# Turning a rounded numerical certificate into a proof: 5 electrons in 4 orbitals of the phenoxy radical

The phenoxy radical (C₆H₅O, SMILES [O]c1ccccc1, with its heavy atoms numbered from the left). It lies in the yz plane. Bond lengths in Å: O–C2 1.24. We keep 5 electrons in 4 localized ROHF/6-31G orbitals of the doublet, and freeze the other 44. Filled in the mean field: 1 = py(O), 2 = σ(O–C2). Half filled: 3 = px(O). Empty: 4 = σ*(O–C2).

H = Σ h_pq E_pq + ½ Σ (pq|rs) (E_pq E_rs − δ_qr E_ps), where E_pq = a†_p↑ a_q↑ + a†_p↓ a_q↓. It is defined by these rounded integrals, in millihartree, with h_pq = h_qp and (pq|rs) = (qp|rs) = (rs|pq). Any others are zero.
h11 = −3066, h22 = −3871, h33 = −2449, h44 = −2163, h24 = −480
(11|11) = 765, (11|22) = 668, (11|33) = 531, (11|44) = 593, (22|22) = 894, (22|33) = 522, (22|44) = 762, (33|33) = 471, (33|44) = 480, (44|44) = 711
(12|12) = 69, (13|13) = 25, (14|14) = 30, (23|23) = 38, (24|24) = 180, (34|34) = 22
(11|24) = 164, (22|24) = 97, (33|24) = 103, (44|24) = 46
(12|14) = 35, (23|34) = 26

Proved bounds are rounded outwards, and the gaps between them come from the printed numbers. Means, estimates and other approximate numbers below are rounded one at a time, so a list of them can miss its exact total in the last digit, and one that shows as zero may just be small.

Let E be the lowest energy of 5 electrons with total spin 1/2. A numerical solver can find a sum of squares that nearly equals H − L, but its output is inexact, so it proves nothing as it stands. The aim is to repair it while giving up as little of L as possible. We keep very few digits here, so that the cost of each step shows.

## A trial state

H is small enough to diagonalize numerically, so we use the ground state and its energy to choose a short trial state, allowing up to nine configurations and 30 determinants in all. For an upper bound, mix these configurations, where |22↑0⟩ means a†_1↑ a†_1↓ a†_2↑ a†_2↓ a†_3↑ acting on the vacuum, and so on:
φ1 = |22↑0⟩
φ2 = |20↑2⟩
φ3 = |2↑↑↓⟩ − 2|2↑↓↑⟩ + |2↓↑↑⟩
The determinant |22↑0⟩ has the energy −2·3066 − 2·3871 − 2449 + 765 + 894 + 4·668 + 2·531 + 2·522 − 2·69 − 25 − 38 = −10087. By the Slater–Condon rules, the lower triangle of ⟨φi|H + 10087|φj⟩ is
φ1: 0
φ2: 180, 2943
φ3: −78, 78, 7866
Take ψ = 100 φ1 − 6 φ2 + φ3. Then ⟨ψ|H + 10087|ψ⟩ = −118722 and ⟨ψ|ψ⟩ = 10042, so E ≤ −10087 − 118722/10042 ≤ −10098.8.

## The solver's answer

Let e_pqrs = E_pq E_rs − δ_qr E_ps, n_p = E_pp and T_pq = E_pq + E_qp, with numbers in place of subscripts, as in e1123, let N count the electrons, and let S² be the square of their total spin. P_pp = a_p↓ a_p↑ and P_pq = a_q↓ a_p↑ + a_p↓ a_q↑ remove singlet pairs. R_pq = (√2 a_q↑ a_p↑, a_q↓ a_p↑ + a_q↑ a_p↓, √2 a_q↓ a_p↓) removes a triplet pair. S_pq = ½ a_p† σ a_q, with σ the Pauli matrices, is a spin vector. Products of vectors are summed over their components. We give the solver a small penalty, refined over three runs, that favours using fewer operators. Here we let the solver use only one-electron operators and the adjoints of the P and R. The solver says that H − L ≈ Σ G_XY X†Y + Z, with L = −10100.6, where
Z = (N − 5)(−1162 + 85 n1 + 564 n2 − 33 n3 + 524 n4 + 118 T24) + 16(S² − 0.75)
vanishes on the states in question. G should be positive semidefinite, which would make the first part a sum of squares. It has these blocks, shown by their lower triangles.

Block 1:
P11†: 658
P22†: 94, 23
P33†: 25, 35, 546
P44†: 26, 5, 16, 1
P24†: 17, 69, −16, 1, 590

Block 2:
P13†: 270

Block 3:
R13†: 225

Block 4:
n1: 1
n2: 0, 0
E24: 8, 4, 64
n3: −3, −1, −24, 9
E42: 1, 0, 4, −1, 0
n4: 1, 0, 5, −2, 0, 0

Block 5:
E12: 27
E14: −40, 59
E21: −13, 19, 6
E41: −1, 2, 1, 0

Block 6:
E23: 50
E32: 2, 0
E34: 42, 1, 35
E43: 4, 0, 3, 0

Block 7:
S11: 27
S22: −52, 156
S24: −158, 134, 1805
S33: 4, −3, −44, 1
S42: 10, −9, −112, 3, 7
S44: 12, 6, 110, −3, −6, 210

Block 8:
S12: 0
S14: −1, 5

## What is wrong with it

First, the identity isn't exact. To find the error ε = H − L − Z − Σ G X†Y, put everything in normal order, using
P_pr†P_qs = e_pqrs + e_psrq, halved for each P with two equal indices
R_pr†R_qs = e_pqrs − e_psrq
E_qp†E_rs = e_pqrs + δ_qr E_ps
S_qp†S_rs = ¾ δ_qr E_ps − ¼ e_pqrs − ½ e_psrq
The adjoints of P and R give the same two-electron terms, along with one-electron terms and constants from their commutators. An operator and its adjoint have the same mean in a real state, so we count them together. For example, here are a few coefficients in H, less those in Z and in each block that has them:
e1144: 593 − 601 − 2 + 6 + 2.5 = −1.5
e1441: 30 + 16 − 59 + 12 + 1.25 = 0.25
e2224: 194 − 236 − 138 − 8 + 187.5 = −0.5
e2442: 180 + 16 − 590 − 64 + 459 = 1
e3333: 235.5 + 45 − 273 − 9 + 0.75 = −0.75
Altogether,
ε = 4.6 − 0.25 E11 − 1.25 E22 + 3.5 E24 + 0.25 E33 + E44 − 0.25 e1111 + e1122 − e1124 − 1.5 e1144 + e1212 − 0.5 e1241 + 0.25 e1441 + 0.5 e2222 − 0.5 e2224 − 0.5 e2233 + e2244 − e2323 + e2332 + e2334 − e2424 − 0.5 e2433 + e2442 − 0.75 e3333 − 0.5 e3344 + 0.5 e4444

Second, an optimal G has eigenvalues at zero, and rounding pushes some of them below it. The blocks' lowest eigenvalues, rounded down and checked exactly, are −0.62, 270, 225, −1.13, −0.65, −0.8, −0.46 and −0.2.

## The crudest repair

The mean of each E is at most 2 in size, and that of each e at most 4. Adding up the sizes of the coefficients gives ε ≥ 4.6 − 2·6.25 − 4·15.25 = −68.9. A block whose lowest eigenvalue is −η is at least −η Σ X†X, and each X†X is at most its largest eigenvalue:
block 1: Σ X†X ≤ 1 + 1 + 1 + 1 + 2 = 6
block 4: Σ X†X ≤ 4 + 4 + 2 + 4 + 2 + 4 = 20
block 5: Σ X†X ≤ 2 + 2 + 2 + 2 = 8
block 6: Σ X†X ≤ 2 + 2 + 2 + 2 = 8
block 7: Σ X†X ≤ 0.75 + 0.75 + 1.5 + 0.75 + 1.5 + 0.75 = 6
block 8: Σ X†X ≤ 1.5 + 1.5 = 3
So E ≥ −10100.6 − 68.9 − 6·0.62 − 20·1.13 − 8·0.65 − 8·0.8 − 6·0.46 − 3·0.2 = −10210.78.

## Using the number of pairs

That allows every term of ε to be as bad as the limits of 2 and 4 permit, all at once, although its mean in ψ is only about 4.4. A better way is to treat ε like a Hamiltonian. For a fixed number of particles it is a constant plus a sum over pairs, with its one-particle part shared among each particle's partners. So it is at least that constant, plus the number of singlet pairs times the lowest singlet eigenvalue of that two-particle matrix, and the same for triplets. Here the electrons form 4 singlet and 6 triplet pairs, and the 3 holes 1.5 and 1.5. With the eigenvalues rounded down,
by electrons, ε ≥ 4.6 − 4·2.08 − 6·1.82 = −14.64
by holes, ε ≥ −2.4 − 1.5·0.8 − 1.5·0.14 = −3.81

The same method applies to the sum of the terms −η Σ X†X, whose mean in ψ is about −17.0. By electrons, it is at least −3.72 − 4·4.47 − 6·1.16 = −28.56. By holes, it is at least −18.08 − 1.5·2.69 + 1.5·1.44 = −19.955. So E ≥ −10100.6 − 3.81 − 19.955 = −10124.365.

## Letting the pair blocks absorb the errors

An error only matters in the directions where G is nearly zero. Elsewhere G can absorb it for nothing. The blocks of P and R are themselves a two-particle matrix for electrons, and those of their adjoints are one for holes. So add ε, and the terms −η Σ X†X of all the other blocks, to one of these before taking its lowest eigenvalues.
With blocks 1, 2 and 3, by holes, the sum is at least −20.48 − 1.5·1.48 + 1.5·1.99 = −19.715.
So E ≥ −10100.6 − 19.715 = −10120.315.

## Raising only the cheap diagonal entries

Adding η to every diagonal entry of a block costs η times the mean of Σ X†X. It may be cheaper to raise only the entries that its negative directions need, and among those to prefer an X†X with a small mean in ψ.
In block 4 the means are about 4.00, 3.98, 0.01, 1.00, 1.99 and 0.01. Adding 0.7 for n1, 0.6 for n2, 8 for E24, 1.2 for E42 and 2.5 for n4 makes it positive.
In block 5 the means are about 0.00, 0.00, 0.01 and 1.99. Adding 1.6 for E12, 1.6 for E21 and 0.3 for E41 makes it positive.
In block 6 the means are about 0.00, 1.00, 0.00 and 1.00. Adding 3.7 for E23, 0.5 for E32 and 0.5 for E43 makes it positive.
In block 7 the means are about 0.00, 0.00, 0.01, 0.75, 1.49 and 0.00. Adding 1 for S11, 0.6 for S33 and 0.2 for S42 makes it positive.
In block 8 the means are about 0.00 and 0.00. Adding 0.3 for S12 makes it positive.
With these in place of the terms in η, the sum by holes is at least −17.6 − 1.5·12.27 − 1.5·1.84 = −38.765. So E ≥ −10100.6 − 38.765 = −10139.365.

## Writing out the squares instead

Another way to make a block positive is to write it as explicit squares. Complete the square on its largest diagonal entry, round the coefficients, and repeat until only rounding errors are left. Squares are positive however they are rounded, and what is left of the block joins ε.
block 4: 64|E24 + 0.13 n1 + 0.06 n2 − 0.38 n3 + 0.06 E42 + 0.08 n4|²
block 5: 59|E14 − 0.68 E12 + 0.32 E21 + 0.03 E41|²
block 6: 50|E23 + 0.04 E32 + 0.84 E34 + 0.08 E43|²
block 7: 1805|S24 − 0.09 S11 + 0.07 S22 − 0.02 S33 − 0.06 S42 + 0.06 S44|² + 204|S44 + 0.11 S11 − 0.01 S22|² + 147|S22 − 0.27 S11 − 0.01 S42|²
block 8: 5|S14 − 0.2 S12|²
With no terms in η, the sum by holes is then at least −5.4976 − 1.5·2.91 − 1.5·0.21 = −10.1776. So E ≥ −10100.6 − 10.1776 = −10110.7776.

## What each repair costs

| repair | loss from L, in millihartree |
| --- | --- |
| adding up the sizes | 110 |
| counting pairs | 23.8 |
| absorbing the errors | 19.7 |
| raising only the cheap entries | 38.8 |
| writing out the squares | 10.2 |

## Result

So, rounding outwards, −10110.8 ≤ E ≤ −10098.8 is proved for this Hamiltonian. The window is 12.0 millihartree wide. Diagonalizing in floating point gives E ≈ −10099.2, which isn't part of the proof.

# The same method for 5 electrons in 4 orbitals of the phenoxy radical with its O–C2 bond stretched to 1.75 Å

The phenoxy radical (C₆H₅O, SMILES [O]c1ccccc1, with its heavy atoms numbered from the left), with its O–C2 bond stretched from 1.24 to 1.75 Å. It lies in the yz plane. We keep 5 electrons in 4 localized ROHF/6-31G orbitals of the doublet, and freeze the other 44. Filled in the mean field: 1 = py(O), 2 = σ(O–C2). Half filled: 3 = px(O). Empty: 4 = σ*(O–C2). Only the repulsion integrals that round to at least 20 millihartree in size are kept, and the mean field of the others is included in h.

H = Σ h_pq E_pq + ½ Σ (pq|rs) (E_pq E_rs − δ_qr E_ps), where E_pq = a†_p↑ a_q↑ + a†_p↓ a_q↓. It is defined by these rounded integrals, in millihartree, with h_pq = h_qp and (pq|rs) = (qp|rs) = (rs|pq). Any others are zero.
h11 = −3098, h22 = −3005, h33 = −3105, h44 = −2193, h24 = −607
(11|11) = 778, (11|22) = 579, (11|33) = 707, (11|44) = 502, (22|22) = 648, (22|33) = 581, (22|44) = 592, (33|33) = 791, (33|44) = 504, (44|44) = 613
(12|12) = 36, (13|13) = 39, (14|14) = 20, (23|23) = 34, (24|24) = 186, (34|34) = 21
(11|24) = 187, (22|24) = 76, (33|24) = 191
(12|14) = 24, (23|34) = 24

Let E be the lowest energy of 5 electrons with total spin 1/2.

## A trial state

H is small enough to diagonalize numerically, so we use the ground state and its energy to choose a short trial state, allowing up to nine configurations and 30 determinants in all. For an upper bound, mix these configurations, where |22↑0⟩ means a†_1↑ a†_1↓ a†_2↑ a†_2↓ a†_3↑ acting on the vacuum, and so on:
φ1 = |22↑0⟩
φ2 = |20↑2⟩
φ3 = |2↑↑↓⟩ − |2↑↓↑⟩
φ4 = |02↑2⟩
The determinant |22↑0⟩ has the energy −2·3098 − 2·3005 − 3105 + 778 + 648 + 4·579 + 2·707 + 2·581 − 2·36 − 39 − 34 = −9138. By the Slater–Condon rules, the lower triangle of ⟨φi|H + 9138|φj⟩ is
φ1: 0
φ2: 186, 1172
φ3: −34, 114, 972
φ4: 20, 36, 24, 1009
Take ψ = 100 φ1 − 16 φ2 + 5 φ3 − φ4. Then ⟨ψ|H + 9138|ψ⟩ = −325187 and ⟨ψ|ψ⟩ = 10307, so E ≤ −9138 − 325187/10307 ≤ −9169.5.

## The solver's answer

Here we let the solver use only one-electron operators and the adjoints of the P and R. The solver says that H − L ≈ Σ G_XY X†Y + Z, with L = −9172.2, where
Z = (N − 5)(−1407 + 218 n1 + 361 n2 + 212 n3 + 305 n4 + 143 T24) − 10(S² − 0.75)
vanishes on the states in question. G should be positive semidefinite, which would make the first part a sum of squares. It has these blocks, shown by their lower triangles.

Block 1:
P11†: 337
P22†: 38, 9
P33†: 39, 34, 341
P44†: 18, 5, 21, 3
P24†: 23, −18, 23, −8, 208

Block 2:
P13†: 148

Block 3:
P23†: 22
P34†: 3, 0

Block 4:
R13†: 114

Block 5:
n1: 5
n2: −8, 12
E24: 23, −36, 109
n3: 6, −10, 30, 8
E42: 4, −6, 18, 5, 3
n4: −9, 14, −44, −12, −7, 17

Block 6:
E12: 3
E14: −5, 8
E21: 0, 1, 0

Block 7:
E23: 1
E34: 1, 0

Block 8:
S11: 13
S22: −24, 81
S24: −63, 14, 634
S33: 5, −2, −50, 4
S42: 10, −4, −97, 8, 15
S44: −7, −18, 132, −10, −20, 33

Block 9:
S12: 3
S14: −8, 22
S21: 0, −1, 0
S41: 0, −1, 0, 0

## What is wrong with it

First, the identity isn't exact.
For example, here are a few coefficients in H, less those in Z and in each block that has them:
e1133: 707 − 435 − 148 − 114 − 12 + 2.5 = 0.5
e1221: 36 − 10 − 3 − 24 + 0.75 = −0.25
e2222: 324 − 368.5 − 4.5 − 12 + 60.75 = −0.25
e2442: 186 − 10 − 208 − 112 + 144.25 = 0.25
e3333: 395.5 − 219.5 − 170.5 − 8 + 3 = 0.5
Altogether,
ε = −0.3 + 0.75 E11 + 0.25 E22 + E24 − 1.5 E33 + 1.75 E44 − 0.25 e1111 + 0.5 e1122 − 0.5 e1124 + 0.5 e1133 − 0.5 e1144 − 2 e1212 − 1.5 e1214 − 0.25 e1221 + e1241 + 0.5 e1414 + 0.5 e1441 − 0.25 e2222 + e2224 + 0.5 e2244 − e2332 − 0.5 e2424 − e2433 + 0.25 e2442 + 0.5 e3333 + e3344 + e3443 + 0.25 e4444

Second, an optimal G has eigenvalues at zero, and rounding pushes some of them below it. The blocks' lowest eigenvalues, rounded down and checked exactly, are −0.36, 148, −0.41, 114, −0.84, −0.61, −0.62, −0.48 and −0.49.

## The crudest repair

Adding up the sizes of the coefficients gives ε ≥ −0.3 − 2·5.25 − 4·15.25 = −71.8. A block whose lowest eigenvalue is −η is at least −η Σ X†X, and each X†X is at most its largest eigenvalue:
block 1: Σ X†X ≤ 1 + 1 + 1 + 1 + 2 = 6
block 3: Σ X†X ≤ 2 + 2 = 4
block 5: Σ X†X ≤ 4 + 4 + 2 + 4 + 2 + 4 = 20
block 6: Σ X†X ≤ 2 + 2 + 2 = 6
block 7: Σ X†X ≤ 2 + 2 = 4
block 8: Σ X†X ≤ 0.75 + 0.75 + 1.5 + 0.75 + 1.5 + 0.75 = 6
block 9: Σ X†X ≤ 1.5 + 1.5 + 1.5 + 1.5 = 6
So E ≥ −9172.2 − 71.8 − 6·0.36 − 4·0.41 − 20·0.84 − 6·0.61 − 4·0.62 − 6·0.48 − 6·0.49 = −9276.56.

## Using the number of pairs

That allows every term of ε to be as bad as the limits of 2 and 4 permit, all at once, although its mean in ψ is only about 3.8. A better way is to treat ε like a Hamiltonian. Here the electrons form 4 singlet and 6 triplet pairs, and the 3 holes 1.5 and 1.5. With the eigenvalues rounded down,
by electrons, ε ≥ −0.3 − 4·2.26 − 6·0.62 = −13.06
by holes, ε ≥ 9.7 − 1.5·4.79 − 1.5·2.79 = −1.67

The same method applies to the sum of the terms −η Σ X†X, whose mean in ψ is about −11.9. By electrons, it is at least −3.8 − 4·2.96 − 6·0.71 = −19.9. By holes, it is at least −13.44 − 1.5·1.96 + 1.5·0.87 = −15.075. So E ≥ −9172.2 − 1.67 − 15.075 = −9188.945.

## Letting the pair blocks absorb the errors

The blocks of P and R are themselves a two-particle matrix for electrons, and those of their adjoints are one for holes. So add ε, and the terms −η Σ X†X of all the other blocks, to one of these before taking its lowest eigenvalues.
With blocks 1, 2, 3 and 4, by holes, the sum is at least −3.74 − 1.5·4.47 − 1.5·1.54 = −12.755.
So E ≥ −9172.2 − 12.755 = −9184.955.

## Raising only the cheap diagonal entries

In block 5 the means are about 4.00, 3.89, 0.05, 1.00, 1.94 and 0.10. Adding 0.5 for n1, 0.5 for n2, 1.1 for n3, 0.4 for E42 and 2.3 for n4 makes it positive.
In block 6 the means are about 0.00, 0.00 and 0.05. Adding 0.9 for E12 and 0.7 for E21 makes it positive.
In block 7 the means are about 0.03 and 0.03. Adding 0.1 for E23 and 1 for E34 makes it positive.
In block 8 the means are about 0.00, 0.00, 0.04, 0.75, 1.46 and 0.00. Adding 0.6 for S33, 0.2 for S42 and 1.5 for S44 makes it positive.
In block 9 the means are about 0.00, 0.00, 0.04 and 1.46. Adding 1.6 for S12, 0.5 for S21 and 0.2 for S41 makes it positive.
With these in place of the terms in η, the sum by holes is at least −7.9 − 1.5·3.56 − 1.5·0.51 = −14.005. So E ≥ −9172.2 − 14.005 = −9186.205.

## Writing out the squares instead

block 5: 109|E24 + 0.21 n1 − 0.33 n2 + 0.28 n3 + 0.17 E42 − 0.4 n4|²
block 6: 8|E14 − 0.63 E12 + 0.13 E21|²
block 7: 0
block 8: 634|S24 − 0.1 S11 + 0.02 S22 − 0.08 S33 − 0.15 S42 + 0.21 S44|² + 80.7|S22 − 0.28 S11 − 0.01 S33 − 0.03 S42 − 0.26 S44|²
block 9: 22|S14 − 0.36 S12 − 0.05 S21 − 0.05 S41|²
With no terms in η, the sum by holes is then at least 0.5864 − 1.5·1.71 − 1.5·0.55 = −2.8036. So E ≥ −9172.2 − 2.8036 = −9175.0036.

## What each repair costs

| repair | loss from L, in millihartree |
| --- | --- |
| adding up the sizes | 104 |
| counting pairs | 16.7 |
| absorbing the errors | 12.8 |
| raising only the cheap entries | 14.0 |
| writing out the squares | 2.80 |

## Result

So, rounding outwards, −9175.1 ≤ E ≤ −9169.5 is proved for this Hamiltonian. The window is 5.6 millihartree wide. Diagonalizing in floating point gives E ≈ −9169.8, which isn't part of the proof.

# The same method for 5 electrons in 4 orbitals of the phenoxy radical with its O–C2 bond stretched to 2.60 Å

The phenoxy radical (C₆H₅O, SMILES [O]c1ccccc1, with its heavy atoms numbered from the left), with its O–C2 bond stretched from 1.24 to 2.60 Å. It lies in the yz plane. We keep 5 electrons in 4 localized ROHF/6-31G orbitals of the doublet, and freeze the other 44. Filled in the mean field: 1 = py(O), 2 = σ(O–C2). Half filled: 3 = px(O). Empty: 4 = σ*(O–C2). Only the repulsion integrals that round to at least 20 millihartree in size are kept, and the mean field of the others is included in h.

H = Σ h_pq E_pq + ½ Σ (pq|rs) (E_pq E_rs − δ_qr E_ps), where E_pq = a†_p↑ a_q↑ + a†_p↓ a_q↓. It is defined by these rounded integrals, in millihartree, with h_pq = h_qp and (pq|rs) = (qp|rs) = (rs|pq). Any others are zero.
h11 = −2974, h22 = −2449, h33 = −3012, h44 = −1743, h24 = −725
(11|11) = 783, (11|22) = 530, (11|33) = 718, (11|44) = 380, (22|22) = 507, (22|33) = 537, (22|44) = 437, (33|33) = 812, (33|44) = 384, (44|44) = 518
(12|12) = 25, (13|13) = 40, (23|23) = 26, (24|24) = 177
(11|24) = 208, (22|24) = 96, (33|24) = 213, (44|24) = −49

Let E be the lowest energy of 5 electrons with total spin 1/2.

## A trial state

H is small enough to diagonalize numerically, so we use the ground state and its energy to choose a short trial state, allowing up to nine configurations and 30 determinants in all. For an upper bound, mix these configurations, where |22↑0⟩ means a†_1↑ a†_1↓ a†_2↑ a†_2↓ a†_3↑ acting on the vacuum, and so on:
φ1 = |22↑0⟩
φ2 = |20↑2⟩
φ3 = |2↑↑↓⟩ − |2↓↑↑⟩
The determinant |22↑0⟩ has the energy −2·2974 − 2·2449 − 3012 + 783 + 507 + 4·530 + 2·718 + 2·537 − 2·25 − 40 − 26 = −8054. By the Slater–Condon rules, the lower triangle of ⟨φi|H + 8054|φj⟩ is
φ1: 0
φ2: 177, 593
φ3: 0, 290, 796
Take ψ = 50 φ1 − 16 φ2 + 5 φ3. Then ⟨ψ|H + 8054|ψ⟩ = −157892 and ⟨ψ|ψ⟩ = 2806, so E ≤ −8054 − 157892/2806 ≤ −8110.2.

## The solver's answer

Here we let the solver use only one-electron operators and the adjoints of the P and R. The solver says that H − L ≈ Σ G_XY X†Y + Z, with L = −8117.2, where
Z = (N − 5)(−1467 + 290 n1 + 248 n2 + 298 n3 + 165 n4 + 141 T24) − (S² − 0.75)
vanishes on the states in question. G should be positive semidefinite, which would make the first part a sum of squares. It has these blocks, shown by their lower triangles.

Block 1:
P11†: 176
P22†: 25, 11
P33†: 40, 26, 183
P44†: 1, 2, 0, 0
P24†: 0, 2, 0, 1, 1

Block 2:
P12†: 20
P14†: 4, 1

Block 3:
P13†: 70

Block 4:
P23†: 24
P34†: 1, 0

Block 5:
R13†: 30

Block 6:
n1: 13
n2: −16, 19
E24: 48, −58, 178
n3: 14, −17, 53, 16
E42: 16, −20, 61, 18, 21
n4: −35, 43, −132, −40, −45, 97

Block 7:
E12: 0
E14: −1, 3

Block 8:
S11: 1
S22: −4, 26
S24: 8, −58, 128
S33: 0, −1, 3, 0
S42: −2, 16, −36, −1, 10
S44: 2, −12, 26, 1, −7, 5

Block 9:
S12: 0
S14: −2, 9

## What is wrong with it

First, the identity isn't exact.
For example, here are a few coefficients in H, less those in Z and in each block that has them:
e1133: 718 − 588.5 − 70 − 30 − 28 = 1.5
e1144: 380 − 455.5 − 1 + 70 + 1 + 4.5 = −1
e2222: 253.5 − 248.75 − 5.5 − 19 + 19.5 = −0.25
e2224: 192 − 282 − 4 + 156 − 63 = −1
e2442: 177 − 1 − 1 − 199 + 22.5 = −1.5
Altogether,
ε = −0.55 − 3 E11 − 0.25 E22 + 2.5 E24 − 1.25 E33 + 2.25 E44 + 0.5 e1111 + 1.5 e1122 − e1124 + 1.5 e1133 − e1144 − e1241 − e1331 − e1414 − 0.75 e1441 − 0.25 e2222 − e2224 − 0.5 e2244 − e2424 + e2433 − 1.5 e2442 + 0.5 e2444 − 0.25 e3333 + e3344

Second, an optimal G has eigenvalues at zero, and rounding pushes some of them below it. The blocks' lowest eigenvalues, rounded down and checked exactly, are −0.74, 0.19, 70, −0.05, 30, −1.13, −0.31, −0.89 and −0.43.

## The crudest repair

Adding up the sizes of the coefficients gives ε ≥ −0.55 − 2·9.25 − 4·16.25 = −84.05. A block whose lowest eigenvalue is −η is at least −η Σ X†X, and each X†X is at most its largest eigenvalue:
block 1: Σ X†X ≤ 1 + 1 + 1 + 1 + 2 = 6
block 4: Σ X†X ≤ 2 + 2 = 4
block 6: Σ X†X ≤ 4 + 4 + 2 + 4 + 2 + 4 = 20
block 7: Σ X†X ≤ 2 + 2 = 4
block 8: Σ X†X ≤ 0.75 + 0.75 + 1.5 + 0.75 + 1.5 + 0.75 = 6
block 9: Σ X†X ≤ 1.5 + 1.5 = 3
So E ≥ −8117.2 − 84.05 − 6·0.74 − 4·0.05 − 20·1.13 − 4·0.31 − 6·0.89 − 3·0.43 = −8236.36.

## Using the number of pairs

That allows every term of ε to be as bad as the limits of 2 and 4 permit, all at once, although its mean in ψ is only about 2.5. A better way is to treat ε like a Hamiltonian. Here the electrons form 4 singlet and 6 triplet pairs, and the 3 holes 1.5 and 1.5. With the eigenvalues rounded down,
by electrons, ε ≥ −0.55 − 4·2.11 − 6·0.72 = −13.31
by holes, ε ≥ 11.45 − 1.5·6.64 − 1.5·4.12 = −4.69

The same method applies to the sum of the terms −η Σ X†X, whose mean in ψ is about −15.2. By electrons, it is at least −4.64 − 4·3.76 − 6·0.92 = −25.2. By holes, it is at least −18.08 − 1.5·1.48 + 1.5·1.6 = −17.9. So E ≥ −8117.2 − 4.69 − 17.9 = −8139.79.

## Letting the pair blocks absorb the errors

The blocks of P and R are themselves a two-particle matrix for electrons, and those of their adjoints are one for holes. So add ε, and the terms −η Σ X†X of all the other blocks, to one of these before taking its lowest eigenvalues.
With blocks 1, 2, 3, 4 and 5, by holes, the sum is at least −6.63 − 1.5·4.05 − 1.5·2.51 = −16.47.
So E ≥ −8117.2 − 16.47 = −8133.67.

## Raising only the cheap diagonal entries

In block 6 the means are about 4.00, 3.58, 0.22, 1.00, 1.82 and 0.38. Adding 0.3 for n1, 1 for n2, 4.7 for E24, 0.8 for n3, 0.1 for E42 and 1.2 for n4 makes it positive.
In block 7 the means are about 0.00 and 0.00. Adding 0.4 for E12 makes it positive.
In block 8 the means are about 0.00, 0.01, 0.14, 0.75, 1.34 and 0.01. Adding 0.9 for S22, 0.5 for S33, 0.4 for S42 and 2.2 for S44 makes it positive.
In block 9 the means are about 0.00 and 0.00. Adding 0.5 for S12 makes it positive.
With these in place of the terms in η, the sum by holes is at least −1.75 − 1.5·8.24 − 1.5·3.7 = −19.66. So E ≥ −8117.2 − 19.66 = −8136.86.

## Writing out the squares instead

block 6: 178|E24 + 0.27 n1 − 0.33 n2 + 0.3 n3 + 0.34 E42 − 0.74 n4|²
block 7: 3|E14 − 0.33 E12|²
block 8: 128|S24 + 0.06 S11 − 0.45 S22 + 0.02 S33 − 0.28 S42 + 0.2 S44|²
block 9: 9|S14 − 0.22 S12|²
With no terms in η, the sum by holes is then at least 5.45 − 1.5·3.58 − 1.5·1.65 = −2.395. So E ≥ −8117.2 − 2.395 = −8119.595.

## What each repair costs

| repair | loss from L, in millihartree |
| --- | --- |
| adding up the sizes | 119 |
| counting pairs | 22.6 |
| absorbing the errors | 16.5 |
| raising only the cheap entries | 19.7 |
| writing out the squares | 2.40 |

## Result

So, rounding outwards, −8119.6 ≤ E ≤ −8110.2 is proved for this Hamiltonian. The window is 9.4 millihartree wide. Diagonalizing in floating point gives E ≈ −8110.4, which isn't part of the proof.